Coupled CH₃ and CD₃ tops in methyl propyl ether

In methyl propyl ether (SMILES CCCOC), with the dihedrals O–C–C–C near 180° and C–C–O–C near 180°, top 1 is a CH₃ on C and top 2 a CD₃ on O. Let φᵢ be top i's angle from the potential's minimum, right-handed about the bond that points out to it. With pᵢ = −i∂/∂φᵢ, yᵢ = 1 − cos 3φᵢ and sᵢ = sin 3φᵢ, the model on the torus is, in cm⁻¹,

H = 5.88p₁² + 3.24p₂² − 1.15p₁p₂ + 489y₁ + 459y₂ − 2y₁y₂.

The potential was fitted to MP2/def2-TZVP energies of relaxed structures (rms error 3 cm⁻¹), and the kinetic terms come from the moments of inertia; the rounded numbers define H. Each pᵢ is conserved modulo 3. Let E(σ₁,σ₂) be the lowest level with pᵢ ≡ σᵢ, and bound E(0,0), E(1,0), E(0,1), E(1,1) and E(1,−1) well enough to order them. All claims are about this model, not about experiment.

Bounds, including derived ones and the separated tops' levels, are rounded outwards (lower ones down, upper ones up), unless marked ≈. The percentage comes from the printed numbers.

First separate the tops, using −1.15p₁p₂ ≥ −0.575(p₁² + p₂²) and −2y₁y₂ ≥ −(y₁² + y₂²), with y² = 2y − s². Then H ≥ h₁ + h₂, with h₁ = 5.305p₁² + 487y₁ + s₁² and h₂ = 2.665p₂² + 457y₂ + s₂². Plane waves with a bounded tail give their two lowest levels from below: h₁ has 104.935 and 308.17 for σ = 0, and 104.935 and 308.168 for σ = ±1; h₂ has 72.642 and 214.683 for σ = 0, and 72.642 and 214.683 for σ = ±1. The sum of the two tops' lowest levels bounds a sector's lowest level. The smaller sum with one top excited, β, bounds its next level.

In every sector the separable bound is 177.577, and β = 319.618.

Against the upper bound E(0,0) ≤ 189.861858 found below, this is 12.3 too low (6.5% of E(0,0), in 400 ms), whereas the product state closest to the last Ritz vector below gives E(0,0) ≤ 190.26, 0.40 higher. Switching on one coupling at a time (uncertified), −1.15p₁p₂ moves the level by −0.39 and leaves a slack of 12; −2y₁y₂ moves the level by −0.021 and leaves a slack of 0.041.

In waves with pᵢ = σᵢ + 3kᵢ, the diagonal is the kinetic energy plus 946, and the elements for a step in (p₁, p₂) are −243.5 for ±(3, 0), −228.5 for ±(0, 3), −0.5 for ±(3, 3) and −0.5 for ±(3, −3). Keep |kᵢ| ≤ M. The Ritz vector's mean and variance, evaluated exactly, go into Temple's inequality with β. In the table it first beats the separable bound at M = 3, where it is 191.80 − 1550.0/(319.618 − 191.80) ≈ 179.7 for E(0,0). Differences between sectors are taken before the levels' bounds are rounded.

M | E(0,0) | E(1,0) − E(0,0) | E(0,1) − E(0,0) | E(1,1) − E(1,−1) | time
1 | [−21081, 318] | no bound | no bound | no bound | –
2 | [108, 210] | [−106, 103] | [−103, 103] | [−111, 112] | 20 ms
3 | [179, 192] | [−14, 13] | [−14, 13] | [−15, 16] | 30 ms
4 | [189.04, 189.98] | [−1.1, 1.0] | [−1.2, 1.0] | [−1.4, 1.4] | 50 ms
5 | [189.824, 189.866] | [−0.045, 0.042] | [−0.07, 0.05] | [−0.07, 0.07] | 70 ms
6 | [189.8608, 189.8620] | [−0.0011, 0.0012] | [−0.0020, 0.0012] | [−0.0021, 0.0021] | 100 ms
7 | [189.861840, 189.861859] | [4.6×10⁻⁵, 8.4×10⁻⁵] | [−3.8×10⁻⁵, 2.0×10⁻⁵] | [−4.0×10⁻⁵, 4.0×10⁻⁵] | 100 ms
8 | [189.861857, 189.861858] | [6.530×10⁻⁵, 6.571×10⁻⁵] | [−2.0×10⁻⁷, 4.9×10⁻⁷] | [−4.9×10⁻⁷, 4.9×10⁻⁷] | 200 ms
9 | [189.861857, 189.861858] | [6.5504×10⁻⁵, 6.5508×10⁻⁵] | [2.661×10⁻⁷, 2.716×10⁻⁷] | [−4.0×10⁻⁹, 4.0×10⁻⁹] | 400 ms
10 | [189.861857, 189.861858] | [6.5506×10⁻⁵, 6.5507×10⁻⁵] | [2.7002×10⁻⁷, 2.7005×10⁻⁷] | [−2.4×10⁻¹¹, 2.1×10⁻¹¹] | 400 ms
11 | [189.861857, 189.861858] | [6.5506×10⁻⁵, 6.5507×10⁻⁵] | [2.7004×10⁻⁷, 2.7005×10⁻⁷] | [−1.50×10⁻¹², −1.31×10⁻¹²] | 600 ms
12 | [189.861857, 189.861858] | [6.5506×10⁻⁵, 6.5507×10⁻⁵] | [2.7004×10⁻⁷, 2.7005×10⁻⁷] | [−1.4054×10⁻¹², −1.4048×10⁻¹²] | 600 ms

The sign of E(1,0) − E(0,0) is fixed at M = 7, the sign of E(0,1) − E(0,0) is fixed at M = 9 and the sign of E(1,1) − E(1,−1) is fixed at M = 11. The last row's bounds also put E(1,0) − E(0,1) in [6.5236×10⁻⁵, 6.5237×10⁻⁵] and E(1,1) − E(1,0) in [2.7004×10⁻⁷, 2.7005×10⁻⁷], so the order in methyl propyl ether is E(0,0) < E(0,1) < E(1,0) < E(1,1) < E(1,−1). The splitting E(1,0) − E(0,0) is 1.9638 to 1.9639 MHz. For independent tops the splittings would add; here the mean of E(1,±1) departs from that by an amount in [−1.49×10⁻¹², −1.48×10⁻¹²].

Gaps and ratios use the printed bounds unless stated. Intermediate decimals and uncertified values are each rounded from full precision. The conclusions use the row M = 12.